Density-matrix bounds for cis-diazene (HNNH) as the orbital space grows

The model geometry is planar C2v, with these bond lengths in Å: N1–N2 1.23; N1–H1, N2–H2 1.04. Angle: H1–N1–N2 113°. Dihedral: H1–N1–N2–H2 0°. H(M) is the Coulomb Hamiltonian of 10 electrons in the 5 highest filled orbitals of restricted Hartree–Fock/cc-pVDZ and the first M − 5 of their MP2 natural virtual orbitals, with 3 inner orbitals (2 a₁, 1 b₂) kept full. This finite model is defined by its integrals in double precision, and its lower bounds say nothing about the continuum.

Orbitals (C2v labels; main atomic weights; outer means beyond the valence shells):
1 (b₂): σ(N–H); N 2s 48%, H 1s 26%
2 (a₁): mixed; N 2p 71%, H 1s 27%
3 (a₁): mixed; N 2p 84%, N 2s 14%
4 (b₁): π(N1–N2); N 2p 99%
5 (b₂): in-plane π*(N1–N2); N 2p 68%, H 1s 18%
6 (a₂): π*(N1–N2); N 2p 99%
7 (b₂): σ*(N–H, N–N); N 2p 67%, H 1s 27%
8 (b₂): σ*(N–H, N–N); N 2p 30%, N 2s 22%, non-valence 31%
9 (a₁): σ*(N–H); H 1s 59%, N 2p 22%
10 (a₁), 11 (b₁): outer N p

E(M) is its lowest singlet eigenvalue, in millihartree (mEh) from the Hartree–Fock determinant Φ, at −109.9979 hartree. How tight are the lower bounds at M = 6, 7, 9, 10 and 11, and does a bound for one space hold in the next?

Energy bounds are rounded outwards (lower ones down, upper ones up), and the tabulated MP2, CCSD and CCSD(T) energies towards E. The gaps and percentages that follow come from the printed numbers, and are rounded up where marked ≤.

⟨H⟩ is linear in the one- and two-electron density matrices (the moments), so its minimum under conditions that every state obeys is a lower bound, here certified in interval arithmetic. The minimizing moments are called the optimum. With annihilators a, occupations n = a†a and their total N, ⟨B†B⟩ ≥ 0 for any linear combination B of monomials aa (D), a†a† (Q) or a†a (G). For aaa (T1) or a†aa (T2), the three-electron terms cancel in ⟨B†B + BB†⟩ ≥ 0. The moments are spin-invariant, and obey the sum rules ⟨X(N − 10)⟩ = ⟨XS_z⟩ = 0 for X = 1 or a†a.

The MP2 occupations of orbitals 6 to 11 are 0.056, 0.023, 0.019, 0.018, 0.014, 0.0077. Full CI gives the trial states Ψ, which are numerically exact.
M | determinants | totally symmetric singlet functions | distinct moments | E ≤
6 | C(6,5)² = 36 | 8 | 117 | −41.4371
7 | C(7,5)² = 441 | 59 | 203 | −61.6476
9 | C(9,5)² = 15,876 | 1,402 | 528 | −114.613
10 | C(10,5)² = 63,504 | 5,048 | 803 | −139.506
11 | C(11,5)² = 213,444 | 15,472 | 1,069 | −152.862

Lower bounds, each with its gap over the correlation energy −E(M) and its seconds:
M | DQ | DQG | DQG+T1 | DQG+T1+T2
6 | −41.4372 (≤ 0.00025%, 0.06) | −41.4372 (≤ 0.00025%, 0.1) | −41.4372 (≤ 0.00025%, 0.2) | −41.4372 (≤ 0.00025%, 0.6)
7 | −154.2 (150%, 0.1) | −63.94 (3.7%, 0.2) | −63.609 (3.2%, 0.4) | −61.7149 (0.11%, 1.8)
9 | −1012 (783%, 0.3) | −138.5 (21%, 0.6) | −124.41 (8.5%, 1.5) | −115.216 (0.53%, 9.8)
10 | −1439 (931%, 0.7) | −168.0 (20%, 1.2) | −151.65 (8.7%, 3.1) | −140.255 (0.54%, 23)
11 | −1652 (981%, 1.0) | −189.0 (24%, 1.8) | −168.67 (10%, 5.1) | −153.766 (0.59%, 42)
At M = 6 there are only two holes, for which Q is exact.

At M = 7 (moments are uncertified), the DQG optimum violates T1, for example on orbitals 1 [σ(N–H)], 2, 3 [mixed], 5 [in-plane π*(N1–N2)] and 7 [σ*(N–H, N–N)]. Take B₁ = a₂↑a₁↓a₁↑, B₂ = a₃↓a₃↑a₂↑, B₃ = a₅↓a₅↑a₂↑ and B₄ = a₇↓a₇↑a₂↑ (braces are anticommutators).
rounded mean of | Ψ | DQG
{B₁†, B₁} = n₁↑n₁↓n₂↑ + (1−n₁↑)(1−n₁↓)(1−n₂↑) = 1 − n₁↑ − n₁↓ − n₂↑ + n₁↑n₁↓ + n₁↑n₂↑ + n₁↓n₂↑ | 0.99331 | 0.99291
{B₂†, B₂} = n₂↑n₃↑n₃↓ + (1−n₂↑)(1−n₃↑)(1−n₃↓) | 0.99334 | 0.99248
{B₃†, B₃} = n₂↑n₅↑n₅↓ + (1−n₂↑)(1−n₅↑)(1−n₅↓) | 0.99192 | 0.99234
{B₄†, B₄} = n₂↑n₇↑n₇↓ + (1−n₂↑)(1−n₇↑)(1−n₇↓) | 0.00195 | 0.00242
{B₁†, B₂} = [n₂↑ + (1−n₂↑)]a†₁↑a†₁↓a₃↓a₃↑ = a†₁↑a†₁↓a₃↓a₃↑ | 0.00082 | 0.00129
{B₁†, B₃} = [n₂↑ + (1−n₂↑)]a†₁↑a†₁↓a₅↓a₅↑ = a†₁↑a†₁↓a₅↓a₅↑ | 0.00176 | 0.00191
{B₁†, B₄} = [n₂↑ + (1−n₂↑)]a†₁↑a†₁↓a₇↓a₇↑ = a†₁↑a†₁↓a₇↓a₇↑ | −0.01472 | −0.01759
{B₂†, B₃} = [n₂↑ + (1−n₂↑)]a†₃↑a†₃↓a₅↓a₅↑ = a†₃↑a†₃↓a₅↓a₅↑ | 0.00128 | 0.00193
{B₂†, B₄} = [n₂↑ + (1−n₂↑)]a†₃↑a†₃↓a₇↓a₇↑ = a†₃↑a†₃↓a₇↓a₇↑ | −0.01657 | −0.02289
{B₃†, B₄} = [n₂↑ + (1−n₂↑)]a†₅↑a†₅↓a₇↓a₇↑ = a†₅↑a†₅↓a₇↓a₇↑ | −0.03476 | −0.04330
For B = B₁ + B₂ + 2B₃ + 40B₄, the last column gives ⟨B†B + BB†⟩ = 0.99291 + 0.99248 + 4×0.99234 + 1600×0.00242 + 2×0.00129 + 4×0.00191 − 80×0.01759 + 4×0.00193 − 80×0.02289 − 160×0.04330 = −0.32171, against 1.02333 in Ψ. Alone, this 4×4 block gives E ≥ −63.91, closing 1.3% of the gap.

At M = 7, the DQG optimum violates T2, for example on orbitals 2 [mixed], 5 [in-plane π*(N1–N2)] and 7 [σ*(N–H, N–N)]. Take B₁ = a†₇↓a₅↑a₂↑ and B₂ = a†₅↓a₇↑a₂↑.
rounded mean of | Ψ | DQG
{B₁†, B₁} = n₂↑n₅↑(1−n₇↓) + (1−n₂↑)(1−n₅↑)n₇↓ = n₇↓ + n₂↑n₅↑ − n₂↑n₇↓ − n₅↑n₇↓ | 0.9882 | 0.9885
{B₂†, B₂} = n₂↑(1−n₅↓)n₇↑ + (1−n₂↑)n₅↓(1−n₇↑) | 0.0014 | 0.0012
{B₁†, B₂} = −[n₂↑ + (1−n₂↑)]a†₅↑a†₅↓a₇↓a₇↑ = −a†₅↑a†₅↓a₇↓a₇↑ | 0.0348 | 0.0433
In the last column the cross term's size exceeds the Cauchy–Schwarz limit √(0.9885×0.0012) = 0.0344. For B = B₁ − 17B₂, ⟨B†B + BB†⟩ = 0.9885 + 289×0.0012 − 34×0.0433 = −0.1369, against 0.2096 in Ψ. Alone, this 2×2 block gives E ≥ −63.85, closing 3.9% of the gap.

At M = 9, the DQG optimum violates T1, for example on orbitals 2 [mixed], 4 [π(N1–N2)], 6 [π*(N1–N2)], 7 [σ*(N–H, N–N)] and 9 [σ*(N–H)]. Take B₁ = a₉↑a₇↑a₄↑ and B₂ = a₉↑a₆↑a₂↑.
rounded mean of | Ψ | DQG
{B₁†, B₁} = n₄↑n₇↑n₉↑ + (1−n₄↑)(1−n₇↑)(1−n₉↑) = 1 − n₄↑ − n₇↑ − n₉↑ + n₄↑n₇↑ + n₄↑n₉↑ + n₇↑n₉↑ | 0.0337 | 0.0403
{B₂†, B₂} = n₂↑n₆↑n₉↑ + (1−n₂↑)(1−n₆↑)(1−n₉↑) | 0.0051 | 0.0037
{B₁†, B₂} = [n₉↑ + (1−n₉↑)]a†₄↑a†₇↑a₆↑a₂↑ = a†₄↑a†₇↑a₆↑a₂↑ | 0.0099 | 0.0157
In the last column the cross term's size exceeds the Cauchy–Schwarz limit √(0.0403×0.0037) = 0.0122. For B = B₁ − 2B₂, ⟨B†B + BB†⟩ = 0.0403 + 4×0.0037 − 4×0.0157 = −0.0077, against 0.0145 in Ψ. Alone, this 2×2 block gains next to nothing.

At M = 9, the DQG optimum violates T2, for example on orbitals 6 [π*(N1–N2)], 7 [σ*(N–H, N–N)] and 9 [σ*(N–H)]. Take B₁ = a†₉↓a₇↑a₆↑ and B₂ = a†₇↓a₉↑a₆↑.
rounded mean of | Ψ | DQG
{B₁†, B₁} = n₆↑n₇↑(1−n₉↓) + (1−n₆↑)(1−n₇↑)n₉↓ = n₉↓ + n₆↑n₇↑ − n₆↑n₉↓ − n₇↑n₉↓ | 0.0085 | 0.0035
{B₂†, B₂} = n₆↑(1−n₇↓)n₉↑ + (1−n₆↑)n₇↓(1−n₉↑) | 0.0065 | 0.0019
{B₁†, B₂} = −[n₆↑ + (1−n₆↑)]a†₇↑a†₇↓a₉↓a₉↑ = −a†₇↑a†₇↓a₉↓a₉↑ | −0.0037 | −0.0044
In the last column the cross term's size exceeds the Cauchy–Schwarz limit √(0.0035×0.0019) = 0.0026. For B = B₁ + B₂, ⟨B†B + BB†⟩ = 0.0035 + 0.0019 − 2×0.0044 = −0.0034, against 0.0076 in Ψ. Alone, this 2×2 block gains next to nothing.

The best bounds enclose the fall in E at each step. The last two columns name the first trial state that lies below the smaller space's lower bound.
step | at least | at most | undercuts DQG | undercuts DQ
6 → 7 | −41.4372 − (−61.6476) = 20.2104 | −41.4371 − (−61.7149) = 20.2778 | M = 7 | M = 7
7 → 9 | −61.7149 − (−114.613) = 52.8981 | −61.6476 − (−115.216) = 53.5684 | M = 9 | none here
9 → 10 | −115.216 − (−139.506) = 24.29 | −114.613 − (−140.255) = 25.642 | M = 10 | none here
10 → 11 | −140.255 − (−152.862) = 12.607 | −139.506 − (−153.766) = 14.26 | none here | none here
So a bound does not carry over: the best one for M = 6, 7, 9 or 10 is provably false in the next space.

Floating-point approximations, and the side of E(M) on which the bounds put them:
M | MP2 | CCSD | CCSD(T)
6 | −24.2 above | −41.4372 undecided | −41.4372 undecided
7 | −46.4 above | −61.32 above | −61.517 above
9 | −94.4 above | −113.26 above | −114.09 above
10 | −122.2 above | −137.67 above | −138.71 above
11 | −136.1 above | −150.3 above | −152.05 above
With all 30 virtual orbitals, MP2 gives −266.3.